Necessary and sufficient conditions for the short-range Ewald potential to bind

In the continuum in three dimensions, H = −∇² − g v(r) (ħ = 1, mass ½), with v(r) = erfc(r)/r. For angular momenta ℓ = 0, 1, 2, 3, 5, 7 and 12, bound the coupling at which the first bound state appears.

Bounds and their coefficients are rounded outwards (lower bounds down, sufficient couplings up). The table of lower bounds and the errors come from the printed numbers.

With t = ln r and λ = ℓ + ½, a sector binds exactly when some w(t), which stands for √r times the radial function, has ∫(w′² + λ²w²) dt < g∫q w² dt, where q = r²v. Hölder's inequality and the sharp Sobolev inequality on the line then require g^p I(p) ≥ C(2λ)^(2p−1), with I(p) = ∫q^p dt and C = p^p Γ(p)²/((p − 1)^(p−1) Γ(2p)) (Glaser–Martin–Grosse–Thirring). p = 1 is Bargmann's condition.

I(1) = ∫ erfc(r) dr ≈ 0.564190, so g ≥ 3.5449λ
I(5/4) = ∫ r^(1/4) (erfc(r))^(5/4) dr ≈ 0.346020, so g ≥ 6.0267λ^(6/5)
I(3/2) = ∫ √r (erfc(r))^(3/2) dr ≈ 0.217996, so g ≥ 7.0504λ^(4/3)
I(2) = ∫ r erfc²(r) dr ≈ 0.0908451, so g ≥ 7.6621λ^(3/2)
I(3) = ∫ r² erfc³(r) dr ≈ 0.0174867, so g ≥ 7.4394λ^(5/3)
I(4) = ∫ r³ erfc⁴(r) dr ≈ 0.00360401, so g ≥ 7.0031λ^(7/4)
I(6) = ∫ r⁵ erfc⁶(r) dr ≈ 0.000168302, so g ≥ 6.3496λ^(11/6)
p → ∞ is Hardy's bound. q peaks at r ≈ 0.532, where dq/dr = erfc(r) − 2r e^(−r²)/√π vanishes, and q ≤ 256/1065 gives g ≥ 4.1601λ².

The resulting lower bounds on g are:
ℓ | p = 1 | 5/4 | 3/2 | 2 | 3 | 4 | 6 | ∞
0 | 1.77 | 2.62 | 2.797 | 2.70 | 2.34 | 2.08 | 1.78 | 1.04
1 | 5.31 | 9.80 | 12.1 | 14.07 | 14.62 | 14.23 | 13.3 | 9.36
2 | 8.86 | 18.0 | 23.9 | 30.2 | 34.25 | 34.80 | 34.06 | 26.0
3 | 12.4 | 27.0 | 37.4 | 50.1 | 60.0 | 62.72 | 63.12 | 50.9
5 | 19.4 | 46.6 | 68.4 | 98.8 | 127 | 138.3 | 144.56 | 125
7 | 26.5 | 67.6 | 103 | 157 | 213 | 238 | 255.2 | 234
12 | 44.3 | 124 | 204 | 338 | 500 | 581 | 651 | 650

As v never rises, the s wave also needs √g ∫√v dr ≥ π/2 (Calogero–Cohn), and ∫√v dr ≈ 1.78565 gives g ≥ 0.77.

Any trial w gives a sufficient coupling, the left side's integral over the right's. Calogero's has a kink at r = R, and the Sobolev optimizers are smooth.
ℓ = 0: √min(r/R, R/r) with R = 0.43 gives 1/0.29317, or 3.42. √sech(ln(r/0.38)) gives (3π/8)/0.411622, or 2.863.
ℓ = 1: min(r/R, R/r)^(3/2) with R = 0.49 gives 3/0.14179, or 21.2. sech²(3 ln(r/0.42)/4) gives (24/5)/0.322930, or 14.864.
ℓ = 2: min(r/R, R/r)^(5/2) with R = 0.51 gives 5/0.091289, or 54.8. sech³(5 ln(r/0.46)/6) gives (64/7)/0.260567, or 35.089.
ℓ = 3: min(r/R, R/r)^(7/2) with R = 0.52 gives 7/0.066789, or 104.9. sech⁵(7 ln(r/0.47)/10) gives (512/33)/0.243029, or 63.85.
ℓ = 5: min(r/R, R/r)^(11/2) with R = 0.52 gives 11/0.043196, or 255. sech⁵(11 ln(r/0.5)/10) gives (512/21)/0.166994, or 146.00.
ℓ = 7: min(r/R, R/r)^(15/2) with R = 0.52 gives 15/0.031843, or 472. sech⁸(15 ln(r/0.5)/16) gives (98304/2431)/0.154993, or 260.91.
ℓ = 12: min(r/R, R/r)^(25/2) with R = 0.53 gives 25/0.019186, or 1304. sech⁸(25 ln(r/0.52)/16) gives (163840/2431)/0.0960591, or 701.7.

A validated node count gives the true thresholds, and relative errors are measured from the middle of its interval. The table has them for the better upper bound and for the best finite p above. Its last columns share out the latter's loss, unless that is negligible, between the two inequalities, in the true state (uncertified).
ℓ | between | upper bound's error | p | its error | Hölder's share | Sobolev's
0 | 2.8487 and 2.8488 | 0.50% | 3/2 | 1.8% | 80% | 20%
1 | 14.7898 and 14.7899 | 0.50% | 3 | 1.1% | 73% | 27%
2 | 35.0067 and 35.0068 | 0.23% | 4 | 0.59% | 73% | 27%
3 | 63.520 and 63.521 | 0.52% | 6 | 0.63% | 60% | 40%
5 | 145.478 and 145.479 | 0.36% | 6 | 0.63% | 62% | 38%
7 | 260.703 and 260.704 | 0.079% | 6 | 2.1% | 56% | 44%
12 | 694.35 and 694.36 | 1.1% | 6 | 6.2% | 54% | 46%